Two-sided bounds on the ionization energies of nitrous oxide

Nitrous oxide, NNO, is linear, in the order N–N′–O along z. It has N–N′ = 1.13 Å and N′–O = 1.18 Å. Ĥ is the Coulomb Hamiltonian of 10 electrons (12 more are frozen) in 9 orbitals: 1π⁴ 7σ² 2π⁴ of Hartree–Fock (RHF) in cc-pVDZ, and the 4 virtual combinations closest to the STO-3G space. Its rounded integrals define a finite-basis problem, not the continuum one. Energies are in eV, with totals counted from E(RHF) = −183.696 Eh. The Fock levels are 1π −20.70 (53% on N′), 7σ −18.84 (84% on N), 2π −13.19 (57% on O), 3π 5.67, 8σ 13.63 (44% on N′) and 9σ 32.47 (44% on N′). Percentages are uncertified weights of orbitals on atoms and, below, of vectors in excitations i → a of the RHF determinant (only the largest are listed).

ψ is the lowest of 1386 ¹A₁ states (in C₂v). Bound the vertical ionization energies I₁ ≤ I₂ ≤ …, counted within each symmetry, to ²B₂ and ²A₁ states of NNO⁺ in the same orbitals, with trial spaces of up to n + 1 holes and n particles (1h, 2h1p, …) and sharp floors under higher levels. Bounds are rounded outwards. Widths are taken from the printed bounds; other table entries, intermediate steps and diagnostics use unrounded values.

As exceptions, the intervals for I + ε and comparisons between bounds come from the printed numbers. In the tables, the Ritz value θ₁ is an upper bound, and so is rounded up.

A converged Temple bound fixes ψ's energy at −3.6918. Counted from there, Ritz values θ_j are upper bounds on I_j. Let W be the Gram matrix of their residuals, with W₁₁ = σ₁². Let β_m be level m + 1, rounded down after an untimed diagonalization and proved by a Cholesky factorization, so that I_(m+1) ≥ β_m. If θ_m < β_m, the eigenvalues of the m×m matrix θ_j δ_jk − W_jk/√((β_m − θ_j)(β_m − θ_k)) are lower bounds on I₁ to I_m (Lehmann; Temple for m = 1).

²B₂ has 2212 states, beginning with 88% 2π hole, 65% 1π hole, 77% 2π² → 3π and 83% 2π² → 3π, and β₁ = 18.16, β₂ = 20.38 and β₃ = 20.97. The bare 2π hole has θ = 13.190 + 3.692, and 24% of its variance is from 2h1p terms; its largest part is 25% 1π² 2π → 3π². At 4h3p, θ₁ = 12.844, θ₂ = 18.293, W₁₁ = 8.325, W₂₂ = 8.473 and |W₁₂| = 2.112. Temple gives I₁ ≥ 12.844 − 8.325/(18.16 − 12.844) ≈ 11.27. For m = 2 the diagonal is 12.844 − 8.325/7.536 = 11.74 and 18.293 − 8.473/2.087 = 14.23, and the coupling 2.112/√(7.536×2.087) = 0.533, so I₁ ≥ 11.63 and I₂ ≥ 14.34.
space | size | ms | θ₁ | σ₁ | I₁ ≥ (m = 1) | I₁ ≥ (m = 2) | I₁ ≥ (m = 3) | I₂ without β₁
1h | 2 | 11 | 16.89 | 12.9 | −114 | – | – | ≤ 24.40
2h1p | 27 | 16 | 15.49 | 11.1 | −30.94 | – | – | ≤ 21.28
3h2p | 203 | 19 | 13.04 | 4.38 | 9.29 | −1.97 | – | [10.52, 18.85]
4h3p | 728 | 76 | 12.85 | 2.89 | 11.27 | 11.63 | 11.59 | [14.34, 18.30]
5h4p | 1484 | 550 | 12.738 | 0.662 | 12.656 | 12.679 | 12.683 | [17.80, 18.18]
6h5p | 2009 | 1400 | 12.733 | 0.298 | 12.716 | 12.721 | 12.722 | [18.124, 18.163]
At 6h5p, m = 3 is 1.5 times as tight as Temple. At 3h2p, m = 2 is 4.0 times looser than Temple.

²A₁ has 2212 states, beginning with 82% 7σ hole, 83% 7σ 2π → 3π, 80% 2π² → 8σ and 83% 7σ 2π → 3π, and β₁ = 24.61, β₂ = 25.33 and β₃ = 25.41. The bare 7σ hole has θ = 18.844 + 3.692, and 24% of its variance is from 2h1p terms; its largest part is 33% 7σ 2π² → 3π². At 3h2p, Temple gives I₁ ≥ 18.084 − 5.783²/(24.61 − 18.084) ≈ 12.95.
space | size | ms | θ₁ | σ₁ | I₁ ≥ (m = 1) | I₁ ≥ (m = 2) | I₁ ≥ (m = 3)
1h | 1 | 5 | 22.54 | 13.4 | −63.71 | – | –
2h1p | 27 | 15 | 20.55 | 10.9 | −8.65 | – | –
3h2p | 201 | 18 | 18.09 | 5.78 | 12.95 | – | –
4h3p | 731 | 78 | 17.53 | 2.24 | 16.82 | 16.88 | –
5h4p | 1481 | 510 | 17.46 | 0.899 | 17.34 | 17.35 | −74.41
6h5p | 2011 | 1400 | 17.4488 | 0.128 | 17.4465 | 17.4467 | 17.4467
At 5h4p, m = 3 is 770 times looser than Temple.

The best bounds, including those from β, compare with Koopmans' theorem (ε is the Fock level, as rounded) as follows, for the distinct tabulated levels enclosed to within 2 eV:
state | largest part | I | width/I | Koopmans' −ε | I + ε
1 ²B₂ | 88% 2π hole | [12.722, 12.733] | 0.086% | 13.19 | [−0.468, −0.457]
1 ²A₁ | 82% 7σ hole | [17.4467, 17.4488] | 0.012% | 18.84 | [−1.3933, −1.3912]
2 ²B₂ | 65% 1π hole | [18.16, 18.163] | 0.017% | 20.70 | [−2.540, −2.537]